Free energy of the spin-½ XY ferromagnet on the medial martini lattice at T = 5

The infinite medial martini lattice has sites A to F in each cell (x,y). The bonds are A–B, A–C, A–E(1,−1), A–F(0,−1), B–C, B–D, B–E, C–D, C–F, D–E, D–F, E–F(−1,0) and their translates, where a bare letter means cell 0. Each site has Pauli matrices X, Y, Z, and H is the sum of −XᵢXⱼ − YᵢYⱼ over bonds. Bound f = −T ln tr e^(−H/T) per site.

Bounds are rounded outwards (lower ones down, upper ones up). Gaps and their scale Δ come from the printed numbers, and Δ is rounded up.

Cover the lattice with copies of a tile of N sites. The product of their Gibbs states gives Nf ≤ −T ln tr e^(−H_tile/T) + ⟨cut bonds⟩ (Gibbs–Bogoliubov). For a lower bound, put bonds related by H's symmetries in one class, and divide each coupling in the tile by the share of its class that the tiles keep. H is then the mean of that tiling's symmetric images, and as f is concave in H, Nf is at least the scaled tile's free energy.

The tile 1 = A, 2 = B, 3 = C, 4 = D, 5 = E, 6 = F has these levels, with Sᶻ = ΣZᵢ/2.
Sᶻ = 0: the characteristic polynomial has the factor E³ + 4E² − 24E − 24, and the levels are −3 − √65, −6.955 (×2), −4, −2 (×3), −0.896 (×2), 0 (×2), 3 − √5 (×2), 3.851 (×2), −3 + √65, 3 + √5 (×2), 6 (×2)
Sᶻ = ±1: −10.024, −5.357 (×2), −2.179, −1.762 (×2), −0.162 (×2), 1.162, 2, 3.897 (×2), 5.041, 5.384 (×2)
Sᶻ = ±2: on ↑↑↑↑↑↓, ↑↑↑↑↓↑, ↑↑↑↓↑↑, ↑↑↓↑↑↑, ↑↓↑↑↑↑, ↓↑↑↑↑↑, [0, 0, −2, −2, 0, 0; 0, 0, −2, 0, −2, 0; −2, −2, 0, −2, −2, 0; −2, 0, −2, 0, −2, −2; 0, −2, −2, −2, 0, −2; 0, 0, 0, −2, −2, 0] gives −2 − 2√5, 1 − √5 (×2), −2 + 2√5, 1 + √5 (×2)
Sᶻ = ±3: 0
With them unrounded, the trace is e^(2.21) + 2e^(2.00) + 2e^(1.39) + 2e^(1.29) + 4e^(1.07) + … ≈ 96.608, and the cut bonds average zero, so f ≤ −3.8088. It lacks a class of bond, and so gives no lower bound.

These are the bounds from the most compact tiles found, with times that leave out that search.
N | bonds kept | f ≥ | f ≤ | time
6 | 9 of 12 | – | −3.8088 | 0.01 s
12 | 19 of 24 | −4.0657 | −3.8232 | 3 s

Now order the sites by y, then x, then letter. Give each a shield, a few earlier sites, and let h be its bonds to earlier sites. By strong subadditivity, f is at least the mean over sites of ⟨h⟩ − T[S(site and shield) − S(shield)]. Each term alone is at least −T ln λmax(R), where R is e^(−h/T) traced over the site.
A has the earlier neighbours E(1,−1), F(0,−1), and R has eigenvalues 2.000, 2.164 (×2), 2.329. Its shield then grows by F(−1,0), E(2,−1), F(1,−1).
B has the earlier neighbour A, and R = 2.081. Its shield then grows by F(−1,0), E(2,−1), F(1,−1), E(−1,0).
C has the earlier neighbours B, A, and R has eigenvalues 2.000, 2.164 (×2), 2.329. Its shield then grows by F(−1,0), E(2,−1), F(1,−1).
D has the earlier neighbours C, B, and R has eigenvalues 2.000, 2.164 (×2), 2.329. Its shield then grows by F(−1,0), E(2,−1), F(1,−1).
E has the earlier neighbours D, B, F(−1,0), and R has eigenvalues 2.081 (×4), 2.250 (×2), 2.587 (×2). Its shield then grows by E(−1,0), F(−2,0).
F has the earlier neighbours D, C, and R has eigenvalues 2.000, 2.164 (×2), 2.329. Its shield then grows by E(2,−1), F(1,−1), E(3,−1).
So −(5/6) ln(2.329 × 2.081 × 2.329 × 2.329 × 2.587 × 2.329) gives f ≥ −4.23. The Markov entropy decomposition instead minimizes that mean over density matrices that agree wherever their images under H's symmetries overlap, with shields grown to k sites. Its gap to the best tiling's f ≤ −3.8232 is given relative to Δ = 0.457, the most that the best lower bound lets f lie below −T ln 2.
k | unknown averages | f ≥ | gap/Δ | time
1 | 21 | −3.9655 | 31% | 0.3 s
2 | 23 | −3.9474 | 27% | 0.3 s
3 | 90 | −3.9225 | 22% | 0.4 s
4 | 336 | −3.9221 | 22% | 0.9 s
5 | 1428 | −3.9221 | 22% | 7 s

These are some uncertified averages in the density matrices that attain those bounds, with a dash where none of them holds the sites.
average | k = 1 | k = 2 | k = 5
⟨XX⟩ on A, B | 0.251 | 0.248 | 0.231
⟨XX⟩ on A, E(1,−1) | 0.273 | 0.246 | 0.224
⟨XX⟩ on B, C | 0.269 | 0.260 | 0.263
⟨XX⟩ on B, F(−1,0) | 0.470 | 0.149 | 0.051
⟨XX⟩ on A, F(−1,0) | – | 0.422 | 0.010
⟨XX⟩ on D, F(−1,0) | 0.470 | 0.542 | 0.052

For comparison, the high-temperature series −T ln 2 − 2T⁻¹ − (5/3)T⁻² + (4/3)T⁻³ is no bound. It is set beside the bounds on f here.
T | k = 3 ≥ | tiles ≤ | series
20 | −13.968 | −13.945 | −13.967
10 | −7.148 | −7.102 | −7.147
5 | −3.923 | −3.823 | −3.922
5/2 | −2.669 | −2.446 | −2.714
5/4 | −2.426 | −2.024 | −2.850